One biased qubit and three modes with transverse and longitudinal coupling

With Pauli matrices X, Y, Z and untruncated oscillators a, b and c, in units of a's quantum,
H = 0.25(X + Z) + a†a + 1.5b†b + 0.5c†c + 0.6X(a + a†) + 0.6X(b + b†) + 0.6Z(c + c†).
Bound the ground energy E from below, by sums of squares and by constraints on the ground state's moments.

Bounds are rounded outwards (lower ones down, upper ones up). Gaps and percentages come from the printed numbers, unless stated otherwise.

H is real. A Ritz state with up to 12 quanta gives E ≤ −1.21409927, which is S ≈ 0.861 below the uncoupled level at −0.35355. Dropping the squares A†A with A = 0.6X + a, 1.5A†A with A = 0.4X + b and 0.5A†A with A = 1.2Z + c leaves −1.32 + 0.25(X + Z), so E ≥ −1.6736, a gap of 0.53 S.

Any other squares A†A may be dropped too, if what remains acts on the qubit alone. Letting A combine a, a†, b, b†, c, c† and qubit operators of the same symmetry gives −1.5055, closing 37% of that gap. Further terms in A, the best pair first, with the runners-up in brackets:
iYc and iYc†: −1.2578, 90% closed (in their place, the pair with iYa would reach about −1.3340 and that with iYb −1.3923).
Xc and Xc†: −1.2370, 95% closed (in their place, the pair with Zc would reach about −1.2487 and that with Za −1.2512).
Za and Za†: −1.2312, 96% closed (in their place, the pair with Zb would reach about −1.2324 and that with Zc −1.2359).
Zb and Zb†: −1.2269, 97% closed (in their place, the pair with iYa would reach about −1.2279 and that with Xb −1.2289).
iYa and iYa†: −1.2247, 98% closed (in their place, the pair with iYb would reach about −1.2253 and that with Xa −1.2259).

Pruned and rounded, such a certificate is H = R + Σ Qᵢⱼvᵢ†vⱼ, with Q positive semidefinite and given by its lower triangle:
v = (1, X, a, a†, b, b†, Xc, Xc†, iYc, iYc†),
Q = [0.062; 0.124, 0.86; −0.059, 0.425, 0.936; 0.059, 0.175, 0, 0.064; −0.046, 0.453, −0.05, −0.01, 1.458; 0.046, 0.147, 0.01, 0.05, 0, 0.042; −0.071, −0.3, −0.083, −0.083, −0.068, −0.068, 0.125; 0.071, 0.3, 0.083, 0.083, 0.068, 0.068, −0.123, 0.125; −0.071, −0.3, −0.083, −0.083, −0.068, −0.068, 0.123, −0.123, 0.125; −0.071, −0.3, −0.083, −0.083, −0.068, −0.068, 0.123, −0.123, 0.123, 0.125].
Expanding reproduces H's terms with oscillators, for example:
Xa: 0.425 + 0.175 = 0.6
Xb: 0.453 + 0.147 = 0.6
Zc: 0.3 + 0.3 = 0.6
a†a: 0.936 + 0.064 = 1
b†b: 1.458 + 0.042 = 1.5
c†c: 0.125 + 0.125 + 0.125 + 0.125 = 0.5
a: −0.059 + 0.059 = 0
b: −0.046 + 0.046 = 0
c: −0.3 + 0.3 = 0
Xc: −0.071 + 0.071 = 0
What remains is R = −1.278 + 0.002X + 0.004Z, whose lowest eigenvalue gives E ≥ −1.283. This short version closes 85% of the first gap.

Allowing every A that is linear in the oscillators is the same as minimizing ⟨H⟩ over moments of degree 2 with all ⟨A†A⟩ ≥ 0, and gives −1.2208. An eigenstate also has ⟨[H, O]⟩ = 0, which that optimum violates. Of the most violated cases, these four gain most, with shares from unrounded bounds:
[H, Xa] = −0.6 − Xa + 0.5iYa + 1.2i(Yac + Yc†a) has the mean 0.031. Imposed alone, it closes 3.9% of what is left.
[H, Xb] = −0.6 − 1.5Xb + 0.5iYb + 1.2i(Ybc + Yc†b) has the mean 0.033. Imposed alone, it closes 3.9% of what is left.
[H, Xc] = 0.6iY − 0.5Xc + 0.5iYc + 1.2i(Yc² + Yc†c) has the mean 0.032. Imposed alone, it closes 3.1% of what is left.
[H, iYc] = 0.6X + 0.5(Xc − Zc) − 0.5iYc − 1.2(Zac + Za†c + Zbc + Zb†c − Xc² − Xc†c) has the mean −0.044. Imposed alone, it closes 1.2% of what is left.
A ground state has ⟨O†[H, O]⟩ ≥ 0 as well, since O cannot lower its energy. The cases that limit the fourth moments are
O = a²: ⟨1.2Xa†²a + 2a†²a²⟩ ≤ 0.
O = ab: ⟨0.6(Xa†b†a + Xa†b†b) + 2.5a†b†ab⟩ ≤ 0.
O = ac: ⟨0.6(Za†c†a + Xa†c†c) + 1.5a†c†ac⟩ ≤ 0.
O = b²: ⟨1.2Xb†²b + 3b†²b²⟩ ≤ 0.
O = bc: ⟨0.6(Zb†c†b + Xb†c†c) + 2b†c†bc⟩ ≤ 0.
O = c²: ⟨1.2Zc†²c + c†²c²⟩ ≤ 0.

In the table O runs over the products whose commutator fits the degree, and ⟨Oᵢ†[H, Oⱼ]⟩ is a positive matrix.
constraints | moments | lower bound | gap/S | time
degree 2: squares | 59 | −1.2208 | 0.0078 | 10 ms
and [H, O] | 59 | −1.2175 | 0.0039 | 10 ms
and O†[H, O] | 59 | −1.2175 | 0.0039 | 20 ms
degree 4: squares alone | 429 | −1.2208 | 0.0078 | 0.2 s
and O†[H, O] for O = a², ab, ac, b², bc, c² | 429 | −1.21464 | 6.3e-4 | 0.2 s
and [H, O] | 429 | −1.21423 | 1.5e-4 | 0.3 s
and O†[H, O] | 429 | −1.21409953 | 3.0e-7 | 0.5 s
Squares of degree 4 alone gain nothing, as their quartic terms cannot cancel. The solver's residuals are bounded with the ground state's ‖aᵏψ‖ ≤ 0.6ᵏ, ‖bᵏψ‖ ≤ 0.4ᵏ and ‖cᵏψ‖ ≤ 1.2ᵏ, which follow from taking those powers for O. Maximizing ⟨H⟩ under the last row's constraints gives E ≤ −1.214067 with no trial state.

With ⟨H⟩ held below the Ritz bound, the sixth row encloses these moments of the equal mixture of ground states:
moment | first row's optimum (uncertified) | proved
⟨X⟩ | −0.371 | [−0.377, −0.374]
⟨Z⟩ | −0.757 | [−0.795, −0.791]
⟨Xa⟩ | −0.278 | [−0.2649, −0.2642]
⟨Xb⟩ | −0.213 | [−0.2037, −0.2032]
⟨Zc⟩ | −0.840 | [−0.848, −0.845]
⟨a²⟩ | 0.167 | [0.1585, 0.1590]
⟨a†a⟩ | 0.108 | [0.1009, 0.1015]
⟨b†b⟩ | 0.057 | [0.0535, 0.0539]
⟨c†c⟩ | 0.929 | [0.945, 0.949]